Free energy of a three-colour plaquette model on the square lattice

Each site of the infinite square lattice has one of the colours a, b, c. Counting the distinct colours in it, each 2×2 block has Boltzmann weight 2 with two colours; 1 with three colours; and is otherwise forbidden. Bound κ = lim Z^(1/N), where Z sums these weights on a rectangle of N sites with free boundaries. The free energy per site is −kT ln κ.

Bounds are rounded outwards (lower ones down, upper ones up), and the gaps between them come from the printed numbers.

Let λₙ and μₙ be the growth factors of Z per row on an open strip and on a cylinder, with rows of n sites. Building Z column by column instead uses a matrix S that is symmetric, because the weights are mirror symmetric. Rayleigh's principle for S, with half of a strip as trial vector, gives κ^(n−m) ≥ λₙ/λₘ for odd m < n, and tr Sⁿ gives κⁿ ≤ μₙ for even n (Calkin–Wilf).

Each growth factor is the top eigenvalue of a transfer matrix T. Rows equivalent under spatial symmetry or any permutation of the states form one class. Entry (i, j) sums the weights of all rows of class j that can follow one of class i. Rows that are forbidden, or that nothing can follow, are left out.

Strip of 1, on a alone: λ₁ = 3.
Strip of 2, on aa, ab: T = [4 10; 5 8], so λ₂ = 6 + 3√6 ≈ 13.348.
Cylinder of 2, joined both ways round, on aa, ab: T = [8 18; 9 12], so μ₂ = 10 + √166 ≈ 22.884.
Strip of 3, on aaa, aab, aba, abc: T = [8 24 18 16; 6 27 14 13; 9 28 12 10; 8 26 10 11] maps (31, 28, 28, 26) to (1840, 1672, 1659, 1542), so 1659/28 ≤ λ₃ ≤ 1672/28. Numerically, λ₃ ≈ 59.484.
Cylinder of 3, on aaa, aab, abc: T = [16 60 24; 10 64 16; 12 48 16] has the characteristic factor x³ − 96x² + 648x + 896, so μ₃ ≈ 88.569.
Strip of 4, on aaaa, aaab, aaba, aabb, aabc, abab, abac, abba, abbc, abca: T = [16 48 40 8 48 34 56 20 16 24; 12 38 47 22 44 26 45 16 14 20; 10 47 39 18 36 22 36 25 23 16; 4 44 36 16 28 24 46 28 29 22; 12 44 36 14 33 16 37 20 23 19; 17 52 44 24 32 20 28 22 18 12; 14 45 36 23 37 14 30 17 19 14; 10 32 50 28 40 22 34 14 12 16; 8 28 46 29 46 18 38 12 12 17; 12 40 32 22 38 12 28 16 17 16] maps (18, 17, 16, 16, 15, 16, 15, 15, 15, 14) to (4852, 4447, 4267, 4309, 3981, 4266, 3926, 4048, 3966, 3661), so 3661/14 ≤ λ₄ ≤ 4048/15. Numerically, λ₄ ≈ 265.07.
Cylinder of 4, on aaaa, aaab, aabb, aabc, abab, abac: T = [32 160 16 128 66 96; 20 137 60 108 42 61; 4 120 72 100 40 58; 16 108 50 107 20 50; 33 168 80 80 36 36; 24 122 58 100 18 43] maps (55, 47, 43, 38, 49, 40) to (21906, 18721, 17036, 15152, 19395, 15950), so 19395/49 ≤ μ₄ ≤ 15950/40. Numerically, μ₄ ≈ 397.92.

Each eigenvalue lies between a Rayleigh quotient and the largest ratio (Tv)ᵢ/vᵢ of a positive vector (Collatz–Wielandt), and what follows uses those enclosures unrounded, or the exact values. The table takes the best m, and gives the least gap so far in ln κ over the estimated entropy, Δ ≈ 0.998 per site.
n | m | κ ≥ | κ ≤ | gap/Δ | time
2 | 1 | 4.4494 | 4.7838 | 7.3% | <0.01 s
3 | 1 | 4.4528 | – | 7.2% | <0.01 s
4 | 3 | 4.4562 | 4.4664 | 0.23% | <0.01 s
5 | 3 | 4.4562 | – | 0.23% | <0.01 s
6 | 5 | 4.45629 | 4.45676 | 0.011% | 0.01 s
7 | 5 | 4.45629 | – | 0.011% | <0.01 s
8 | 7 | 4.456290 | 4.456318 | 0.00063% | 0.1 s
9 | 7 | 4.456290 | – | 0.00063% | 0.1 s
10 | 9 | 4.4562904 | 4.4562923 | 4.3×10⁻⁵% | 1 s
11 | 9 | 4.4562904 | – | 4.3×10⁻⁵% | 1 s
12 | 11 | 4.45629046 | 4.45629060 | 3.1×10⁻⁶% | 12 s

Parity matters here: λ₅/λ₄ = 4.45629084 exceeds κ.

Altogether 1.494316684 ≤ ln κ ≤ 1.494316716. With all weights raised to the powers 1 ∓ 0.0005, μ₁₂ gives κ ≤ 4.45518475 and κ ≤ 4.45739686. As ln κ is convex in that power, chords to κ ≥ 4.45629046 bound its slope, the mean log weight per site: 0.49630 ≤ ⟨ln w⟩ ≤ 0.49650. So the entropy has 0.99781 ≤ ln κ − ⟨ln w⟩ ≤ 0.99802.